A one-dimensional atom A₂B₂C with contact forces

The real line holds two bosons A of mass 3 and charge −1, two bosons B of mass 5 and charge −1 and a fixed centre C of charge 6. H = Σpᵢ²/2mᵢ + Σgᵢⱼδ(xᵢ − xⱼ) over ten pairs (ħ = 1), with the charges' products g(AA) = 1, g(AB) = 1, g(AC) = −6, g(BB) = 1 and g(BC) = −6. Is A₂B₂C stable, and where is the bottom E of its spectrum?

Decimal bounds, including those on the margin of stability, are rounded outwards (lower ones down, upper ones up). Percentages come from the printed bounds.

A pair of reduced mass μ has the cusp exp(−κ|x|), with κ = −μg: κ(AA) = −1 × 3/2 = −3/2, κ(AB) = −1 × 15/8 = −15/8, κ(AC) = 6 × 3 = 18, κ(BB) = −1 × 5/2 = −5/2 and κ(BC) = 6 × 5 = 30. So AC is bound at −½ × 18 × 6 = −54 and BC is bound at −½ × 30 × 6 = −90.

Share each particle's kinetic energy equally among its attractive pairs (one for A, one for B), which then have reduced masses μ(AC) = 3 and μ(BC) = 5. Dropping the AA, AB and BB repulsion leaves E ≥ −Σμg²/2 = −288.

Barta: E is at least the least Hψ/ψ of any positive ψ. The product ψ of the ten cusps cancels every δ, and decays in each gap at the rate a = Σκ of the pairs spanning it. With vᵢ = −∂ᵢ ln ψ/mᵢ, the 16 orderings up to reflection have
ordering | a | v | Hψ/ψ = −Σ½mv² | probability, rounded to sum to 1
AABBC | 51/4, 57/2, 239/4, 96 | −17/4, −21/4, −25/4, −29/4, 0 | −595/2 | 0.0293
AABCB | 51/4, 57/2, 239/4, 95/4 | −17/4, −21/4, −25/4, 0, 19/4 | −445/2 | 0.1184
AACBB | 51/4, 57/2, 105/2, 95/4 | −17/4, −21/4, 0, 23/4, 19/4 | −415/2 | 0.1348
ABABC | 51/4, 161/4, 239/4, 96 | −17/4, −11/2, −13/2, −29/4, 0 | −595/2 | 0.0207
ABACB | 51/4, 161/4, 239/4, 95/4 | −17/4, −11/2, −13/2, 0, 19/4 | −445/2 | 0.0838
ABBAC | 51/4, 161/4, 291/4, 96 | −17/4, −11/2, −13/2, −31/4, 0 | −4775/16 | 0.0170
ABBCA | 51/4, 161/4, 291/4, 51/4 | −17/4, −11/2, −13/2, 0, 17/4 | −3767/16 | 0.1283
ABCAB | 51/4, 161/4, 161/4, 95/4 | −17/4, −11/2, 0, 11/2, 19/4 | −409/2 | 0.1245
ABCBA | 51/4, 161/4, 161/4, 51/4 | −17/4, −11/2, 0, 11/2, 17/4 | −3287/16 | 0.1159
ACABB | 51/4, 291/4, 105/2, 95/4 | −17/4, 0, 27/4, 23/4, 19/4 | −469/2 | 0.0528
ACBAB | 51/4, 291/4, 161/4, 95/4 | −17/4, 0, 13/2, 11/2, 19/4 | −469/2 | 0.0689
BAABC | 95/4, 161/4, 239/4, 96 | −19/4, −11/2, −13/2, −29/4, 0 | −4745/16 | 0.0111
BAACB | 95/4, 161/4, 239/4, 95/4 | −19/4, −11/2, −13/2, 0, 19/4 | −3545/16 | 0.0450
BABAC | 95/4, 161/4, 291/4, 96 | −19/4, −11/2, −13/2, −31/4, 0 | −595/2 | 0.0091
BACAB | 95/4, 161/4, 161/4, 95/4 | −19/4, −11/2, 0, 11/2, 19/4 | −3257/16 | 0.0334
BBAAC | 95/4, 105/2, 291/4, 96 | −19/4, −23/4, −27/4, −31/4, 0 | −595/2 | 0.0070
The least value, in ABBAC, proves E ≥ −4775/16 = −298.4375. The probabilities go as 1/Πa, halved for ABCBA and BACAB with no separate mirror image, and averaging with their unrounded values gives E ≤ −225.7873.

The v need not be a gradient. Squaring ∂ᵢ + mᵢvᵢ proves E ≥ −max Σ½mv² whenever the separation speeds of two neighbours, before and after their exchange, add up to at least −2g: −2 for AA, −2 for AB, 12 for AC, −2 for BB and 12 for BC. The centre C keeps v = 0. The optimum rounds to this, with v reversed and negated in mirror images.
ordering | v | Σ½mv²
AABBC | −3.5, −4.5, −5.45, −6.45, 0 | 227.0125
AABCB | −3.97, −4.97, −5.99, 0, 5.55 | 227.3992
AACBB | −4.45, −5.45, 0, 6.01, 5.01 | 227.308
ABABC | −3.5, −4.7, −5.75, −6.44, 0 | 226.87775
ABACB | −3.98, −5.24, −6.22, 0, 5.56 | 227.7212
ABBAC | −3.5, −4.68, −5.68, −6.99, 0 | 227.07715
ABBCA | −4.01, −5.23, −6.23, 0, 5.01 | 227.1848
ABCAB | −4.48, −5.77, 0, 5.78, 5.04 | 226.95445
ABCBA | −4.51, −5.77, 0, 5.77, 4.51 | 227.4848
ACABB | −4.98, 0, 6.55, 5.48, 4.48 | 226.80635
ACBAB | −4.99, 0, 6.23, 5.3, 4.52 | 227.5934
BAABC | −3.98, −4.78, −5.78, −6.44, 0 | 227.6702
BAACB | −4.5, −5.24, −6.24, 0, 5.56 | 227.5018
BABAC | −3.94, −4.76, −5.67, −7.01, 0 | 226.8778
BACAB | −5.05, −5.76, 0, 5.76, 5.05 | 227.0453
BBAAC | −3.93, −4.93, −6.02, −7.02, 0 | 227.6557
In ABBCA, for instance, AB has −1.22 − 0.78 = −2 with BABCA, BB has 2 × (−1) = −2, BC has 6.23 + 5.77 = 12 with ABCBA and CA has 5.01 + 6.99 = 12 with ABBAC. Hence E ≥ −227.7212.

For an upper bound, let the rate in a gap depend freely on the two groups that it separates: a = 13.3 for A–AB₂C, 24.8 for B–A₂BC, 92.3 for C–A₂B₂, 29 for A₂–B₂C, 41.1 for AB–ABC, 72.1 for AC–AB₂, 53.5 for B₂–A₂C and 59.2 for BC–A₂B.
ordering | probability | v | Σ½mv² | contacts Σga
AABBC | 0.0320 | −133/30, −157/30, −6.04, −6.62, 0 | 271.3 | 13.3 + 29 + 59.2 − 553.8 = −452.3
AABCB | 0.1191 | −133/30, −157/30, −6.04, 0, 4.96 | 223.3 | 13.3 + 29 − 355.2 − 148.8 = −461.7
AACBB | 0.1318 | −133/30, −157/30, 0, 5.74, 4.96 | 214.4 | 13.3 − 174 − 321 + 24.8 = −456.9
ABABC | 0.0226 | −133/30, −5.56, −181/30, −6.62, 0 | 270.9 | 13.3 + 41.1 + 59.2 − 553.8 = −440.2
ABACB | 0.0841 | −133/30, −5.56, −181/30, 0, 4.96 | 222.9 | 13.3 + 41.1 − 355.2 − 148.8 = −449.6
ABBAC | 0.0185 | −133/30, −5.56, −6.2, −101/15, 0 | 270.9 | 13.3 + 41.1 + 72.1 − 553.8 = −427.3
ABBCA | 0.1287 | −133/30, −5.56, −6.2, 0, 133/30 | 232.3 | 13.3 + 41.1 − 432.6 − 79.8 = −458
ABCAB | 0.1211 | −133/30, −5.56, 0, 163/30, 4.96 | 212.6 | 13.3 − 246.6 − 246.6 + 24.8 = −455.1
ABCBA | 0.1129 | −133/30, −5.56, 0, 5.56, 133/30 | 213.5 | 13.3 − 246.6 − 246.6 + 13.3 = −466.6
ACABB | 0.0530 | −133/30, 0, 6.2, 5.74, 4.96 | 231.0 | −79.8 − 432.6 + 53.5 + 24.8 = −434.1
ACBAB | 0.0690 | −133/30, 0, 6.2, 163/30, 4.96 | 231.4 | −79.8 − 432.6 + 41.1 + 24.8 = −446.5
BAABC | 0.0121 | −4.96, −163/30, −181/30, −6.62, 0 | 269.9 | 24.8 + 41.1 + 59.2 − 553.8 = −428.7
BAACB | 0.0451 | −4.96, −163/30, −181/30, 0, 4.96 | 221.9 | 24.8 + 41.1 − 355.2 − 148.8 = −438.1
BABAC | 0.0099 | −4.96, −163/30, −6.2, −101/15, 0 | 269.9 | 24.8 + 41.1 + 72.1 − 553.8 = −415.8
BACAB | 0.0325 | −4.96, −163/30, 0, 163/30, 4.96 | 211.6 | 24.8 − 246.6 − 246.6 + 24.8 = −443.6
BBAAC | 0.0076 | −4.96, −5.74, −6.2, −101/15, 0 | 269.5 | 24.8 + 53.5 + 72.1 − 553.8 = −403.4
The unrounded entries give E ≤ −226.1882, and sums of 3, 8 and 24 such functions, with identical particles told apart and then symmetrized, give −226.2994, −226.4745 and −226.5927 (4.1 s).

Against E ≤ −226.5927, relative gaps are 27% for shared kinetic energy, 32% for Barta and 0.31% for the unrounded v, whose bound is −227.2848 (50 ms). Dropping the AA repulsion lowers that to −234.179. Dropping the AB repulsion lowers that to −265.443. Dropping the BB repulsion lowers that to −240.463. Uncertified, the optimum's multipliers (and the trial state) give probability 0.124 (0.129) to AACBB, 0.129 (0.129) to ABBCA and 0.120 (0.120) to AABCB, the trial state's three likeliest orderings, while ⟨δ⟩ is 6.32 (6.52) for AA, 8.46 (8.69) for AB, 14.79 (14.77) for AC, 12.22 (12.57) for BB and 27.46 (27.48) for BC.

The same bound on the fragments gives thresholds of at least −199.9310 for A + AB₂C, at least −169.3933 for B + A₂BC, at least −165.9381 for A₂ + B₂C, at least −133.4681 for AB + ABC, at least −99.5629 for B₂ + A₂C, −90 for BC + A₂B, −54 for AC + AB₂ and 0 for C + A₂B₂. So A₂B₂C is stable, by at least 26.6617, or about 12% of |E|.